Sums of squares for a spin-½ chain with XIX, XZ and YY terms

Each site n ∈ ℤ has a spin ½, with Pauli matrices Xₙ, Yₙ, Zₙ, and

H = Σₙ [XₙXₙ₊₂ − 0.5 XₙZₙ₊₁ − 2 YₙYₙ₊₁].

Bound the ground-state energy per site, e, by writing H as a constant plus squares.

Bounds are rounded outwards (lower ones down, upper ones up). Gaps come from the printed numbers.

Term by term, e ≥ −3.5. Anticommuting terms do better: (X₁X₃ − 2Y₁Y₂ − 0.5X₂Z₃)² = 5.25, so e ≥ −√5.25 ≥ −2.292.

A square A†A has a nonnegative mean, and a Pauli string's lies in [−1, 1]. Write ≃ for equality once summed over translates.
A = 11 − 5Y₂Y₃ − 6Y₃Y₄ − 3Z₁Z₃ + 3X₃X₅ has A†A = 200 − 110Y₂Y₃ − 132Y₃Y₄ − 66Z₁Z₃ + 60Y₂Y₄ + 66X₃X₅ ≃ 200 − 242Y₁Y₂ + 66X₁X₃ + 60Y₁Y₃ − 66Z₁Z₃.
B = 7 − 7X₁Z₂ − 6Y₁Y₂ + 6Z₁X₂ + 3X₂Z₃ − 6Z₂X₃ + 9X₁X₃ + 6Z₁Z₃ has B†B = 332 − 278X₁Z₂ − 168Y₁Y₂ + 204Z₁X₂ + 114X₂Z₃ − 36Y₂Y₃ − 210Z₂X₃ + 210X₁X₃ − 108Y₁Y₃ + 120Z₁Z₃ ≃ 332 − 164X₁Z₂ − 204Y₁Y₂ − 6Z₁X₂ + 210X₁X₃ − 108Y₁Y₃ + 120Z₁Z₃.
The summand of H is then ≃ 0.00551 A†A + 0.00303 B†B − 2.10796 − 0.00308 X₁Z₂ − 0.04846 Y₁Y₂ + 0.01818 Z₁X₂ + 0.00004 X₁X₃ − 0.00336 Y₁Y₃ + 0.00006 Z₁Z₃, so e ≥ −2.18114, after subtracting the sizes of the leftover strings.

A better choice:
C = 11 − 5Y₂Y₃ − X₃Z₄ − 5Y₃Y₄ − 2Z₁Z₃ + 3X₃X₅ has C†C = 185 − 110Y₂Y₃ − 22X₃Z₄ − 110Y₃Y₄ + 10Z₃X₄ − 6Z₄X₅ − 44Z₁Z₃ + 50Y₂Y₄ + 66X₃X₅ ≃ 185 − 22X₁Z₂ − 220Y₁Y₂ + 4Z₁X₂ + 66X₁X₃ + 50Y₁Y₃ − 44Z₁Z₃.
D = 4 − X₂Z₃ − 2Y₂Y₃ + Z₂X₃ − 2Y₁Y₃ + X₃X₅ has D†D = 27 + 8Y₁Y₂ − 12X₂Z₃ − 18Y₂Y₃ + 12Z₂X₃ − 16Y₁Y₃ + 8X₃X₅ + 2Z₂X₅ ≃ 27 − 12X₁Z₂ − 10Y₁Y₂ + 12Z₁X₂ + 8X₁X₃ − 16Y₁Y₃ + 2Z₁X₄.
E = 8 − 7X₁Z₂ − 4Y₁Y₂ + 5Z₁X₂ + 3X₂Z₃ − Y₂Y₃ − 6Z₂X₃ + 6X₁X₃ − 3Y₁Y₃ + 4Z₁Z₃ has E†E = 261 − 224X₁Z₂ − 128Y₁Y₂ + 160Z₁X₂ + 100X₂Z₃ − 28Y₂Y₃ − 186Z₂X₃ + 204X₁X₃ − 88Y₁Y₃ + 130Z₁Z₃ ≃ 261 − 124X₁Z₂ − 156Y₁Y₂ − 26Z₁X₂ + 204X₁X₃ − 88Y₁Y₃ + 130Z₁Z₃.
The summand of H is then ≃ 0.00722 C†C + 0.0029 D†D + 0.00245 E†E − 2.05345 − 0.00256 X₁Z₂ − 0.0004 Y₁Y₂ + 0.00002 Z₁X₂ + 0.00048 X₁X₃ − 0.099 Y₁Y₃ − 0.00082 Z₁Z₃ − 0.0058 Z₁X₄, so e ≥ −2.16253, after subtracting the sizes of the leftover strings.

Matrix-product states of bond dimension χ give e ≤ −1.99999 (χ = 2), −2.070 (χ = 4), −2.0877 (χ = 8) and −2.0878 (χ = 16 to 32). From its unrounded means, the best has ⟨C†C⟩ = 6.87, ⟨D†D⟩ = 0.97 and ⟨E†E⟩ = 3.82. With their weights these contribute 0.0496 + 0.0028 + 0.0094 = 0.0618 to its excess of about 0.0747 over −2.16253, and the leftover strings the rest. The best product state found has −2.0000, which puts the correlation energy at about 0.0878. Gaps to −2.0878 below are fractions of that.

A semidefinite program finds the best squares built from all strings, of limited length, in a window of sites, with leftover terms of H bounded by their size:

most factors | most sites spanned | window | strings | e ≥ | gap | time
1 | 1 | 4 | 13 | −3.5 | 16× | 0.02 s
1 | 1 | 12 | 37 | −3.5 | 16× | 0.02 s
2 | 2 | 4 | 40 | −2.239 | 172% | 0.02 s
2 | 2 | 10 | 112 | −2.157 | 79% | 0.07 s
2 | 3 | 6 | 100 | −2.122 | 39% | 0.07 s
3 | 3 | 4 | 112 | −2.237 | 170% | 0.04 s
3 | 3 | 6 | 208 | −2.099 | 13% | 0.3 s
2 | 3 | 10 | 184 | −2.114 | 30% | 0.2 s
3 | 3 | 8 | 304 | −2.0935 | 6.5% | 0.7 s
3 | 3 | 12 | 496 | −2.0921 | 4.9% | 5 s
3 | 4 | 6 | 397 | −2.0957 | 9.0% | 0.6 s
4 | 4 | 6 | 640 | −2.0957 | 9.0% | 2 s

So −2.0921 ≤ e ≤ −2.0878. The lower bound comes from the row (3, 3, 12), by a separate certificate that is not printed.

uncertified mean | best row's optimum | trial state
XₙXₙ₊₂ | −0.143 | −0.126
XₙZₙ₊₁ | 0.089 | 0.093
YₙYₙ₊₁ | 0.952 | 0.958
ZₙXₙ₊₁ | 0.089 | 0.093
YₙYₙ₊₂ | 0.960 | 0.964
ZₙZₙ₊₂ | 0.141 | 0.128
ZₙXₙ₊₃ | −0.012 | −0.011